Boundary terms in a cluster bound for the pair-hopping model on a chain with four-rings and four sites per cell at n = 1

Spin-½ electrons move on an infinite one-dimensional lattice with sites A, B, C and D in each cell. Each cell's bonds, with the far end's cell offset in brackets, are of four types:
  α: A–B
  β: B–D
  γ: C–D
  δ: A–B(1), B–A(1)
Coordination numbers are 3 for A, 4 for B, 1 for C, and 2 for D.

  H = Σ_bonds [−t T_ij − W P_ij],

with T_ij = Σ_σ (c†_iσ c_jσ + h.c.) and P_ij = c†_i↑ c†_i↓ c_j↓ c_j↑ + h.c. Here t = 1 and W = 2. There is n = 1 electron per site, and e is the ground-state energy per site.

Take the clusters I = A0 B0 C0 D0 and II = A0 B0 A1 B1, with sites numbered 1 to 4 in that order. Sites are named by position, so B1 is site B of cell 1. Which equalities between the means of equivalent operators raise their lower bound on e most, starting from equal weights?

Bounds are rounded outwards (lower ones down, upper ones up). Gaps and percentages come from the printed numbers.

Averaging a ground state over the lattice's symmetries keeps its energy and gives equivalent terms equal means. So if a cluster operator h has the same total coefficient, for each type of term, as one cell of H, then 4e = ⟨h⟩, which is at least the lowest level λ of h over all sectors of particle number and Sᶻ. Particle–hole symmetry makes a chemical potential unnecessary. A cluster's means refer to the lowest state of h, or to a mixture if there are several. Cluster I has the bonds α 12, β 24, γ 34. Cluster II has the bonds α 12 34, δ 14 23. Equal weights on all their symmetric copies give
  h on I = −(1/3) T_12 − (T_24 + T_34) − (2/3) P_12 − 2(P_24 + P_34),
  h on II = −(1/3)(T_12 + T_34) − (T_14 + T_23) − (2/3)(P_12 + P_34) − 2(P_14 + P_23),
and, adding the two λ, e ≥ −2.9052. The largest sector has 36 states. Some of the means that should agree are (uncertified)
  T_12 in I 1.313, T_12 in II 0.048;
  P_12 in I 0.620, P_12 in II 0.120.

Upper bounds come from trial states. Uncorrelated sites, filled at random, have energy 0. A BCS state (on-site pair amplitudes up to 0.40) gives e ≤ −1.9112. Matrix-product states of bond dimension 16, 40 and 100 give e ≤ −1.9331, −2.0311 and −2.0682. A gap is the distance from a lower bound to −2.0682, relative to the energy 2.0682 gained over the uncorrelated sites.

If operators F and G are equivalent in the lattice, a multiple of F − G may be added to h, and the best one forces ⟨F⟩ = ⟨G⟩. Below, operators are averaged over the permutations generated by (1 3)(2 4) in II. We write q_i = n_i − 1 and Y_ij = Σ_σ (c†_iσ c_jσ + h.c.)(n_i,−σ − n_j,−σ)². For the five types of operator whose means disagree most, among simple ones on up to three orbitals, imposing just the most violated relation gives
  T_12 in I − T_12 in II, with mean 1.265: e ≥ −2.8443;
  Y_12 in I − Y_12 in II, with mean 1.164: e ≥ −2.8460;
  q_1 q_2 in II − q_1 q_2 in I, with mean 0.516: e ≥ −2.8405;
  P_12 in I − P_12 in II, with mean 0.500: e ≥ −2.8216;
  q_1² q_2² in I − q_1² q_2² in II, with mean 0.173: e ≥ −2.8943.
Each step below makes such trials and keeps the best, reoptimizing all coefficients. An arrow is a translation, and ~ another symmetry.
step | F | G | their sites | ⟨F⟩, ⟨G⟩ before | both after | lower bound | its rise as a share of the starting gap
1 | P_12 in I | P_12 in II | A0 B0 → A0 B0 | 0.620, 0.120 | 0.217 | −2.8216 | 10%
2 | T_12 in I | T_12 in II | A0 B0 → A0 B0 | 1.300, 0.081 | 0.115 | −2.7578 | 7.6%
3 | q_2² in I | q_2² in II | B0 → B0 | 0.833, 0.762 | 0.785 | −2.7525 | 0.6%
4 | Y_12 in II | Y_12 in I | A0 B0 → A0 B0 | 0.131, 0.113 | 0.130 | −2.7525 | 0%
5 | q_1 q_2 in II | q_1 q_2 in I | A0 B0 → A0 B0 | −0.089, −0.360 | −0.089 | −2.7524 | 0.01%

At step 3 the largest mismatch, 0.429 between q_1 q_2 in II and q_1 q_2 in I, would have gained 0.0001, against 0.0053 for the one kept. Steps 3, 4 and 5 bring in operators that h did not contain. Rounded to three decimals, the final certificate adds to h
  0.668(P_12 in I − P_12 in II) + 0.342(T_12 in I − T_12 in II) + 0.57(q_2² in I − q_2² in II) + 0.017(Y_12 in II − Y_12 in I) + 0.001(q_1 q_2 in II − q_1 q_2 in I).
With 0, 1, 2, … electrons the lowest levels are about 0.57, −1.03, −3.878, −3.877, −3.877, −3.877, −3.878, −1.03, 0.57 on I; −0.57, −1.94, −4.87, −5.12, −7.132, −5.12, −4.87, −1.94, −0.57 on II. The proved minima give e ≥ [−3.8776 − 7.1323]/4 ≥ −2.7525. A separate certificate, not shown, has less rounded coefficients, and its own minima over all particle numbers give −2.7524.

Optimizing the weights of H's terms imposes 2 relations and gives −2.7578. Whole families, with S_i the spin at i, add to that:
family | more relations | lower bound | share of that gap closed
+ q_i² | 2 | −2.7525 | 0.8%
+ the families on up to two orbitals together | 6 | −2.7523 | 0.8%
The single family's largest mismatch at the optimized weights is q_1² in I 0.998 against q_1² in II 0.762.
The families Y_ij, q_i q_j, S_i·S_j and q_i² q_j², with four relations in all, gain next to nothing alone and have no row. The last row took 0.1 s from a warm start, and the five chosen relations reach 99.9% of its gain over their starting point.

The gap 0.6841 of the best bound splits among the terms of H by the difference of their uncertified means:
term | coefficient per site | mean in the bound | in the best trial state | part of the gap
T_ij on α bonds | −0.25 | 0.1280 | 0.6038 | −0.1190
P_ij on α bonds | −0.5 | 0.2147 | 0.4604 | −0.1229
T_ij on β bonds | −0.25 | 1.3059 | 0.4828 | 0.2058
P_ij on β bonds | −0.5 | 0.4753 | 0.2347 | 0.1203
T_ij on γ bonds | −0.25 | 1.1540 | 1.6041 | −0.1125
P_ij on γ bonds | −0.5 | 0.4565 | 0.6821 | −0.1128
T_ij on δ bonds | −0.5 | 1.5799 | 0.5923 | 0.4938
P_ij on δ bonds | −1 | 0.7422 | 0.4108 | 0.3314

Result: −2.7523 ≤ e ≤ −2.0682, a gap of 33%. The lower bound comes from adding the families on up to two orbitals together, by a separate certificate that is not shown. The best mean-field energy found, −1.9112, is too high by 0.1570 to 0.8411.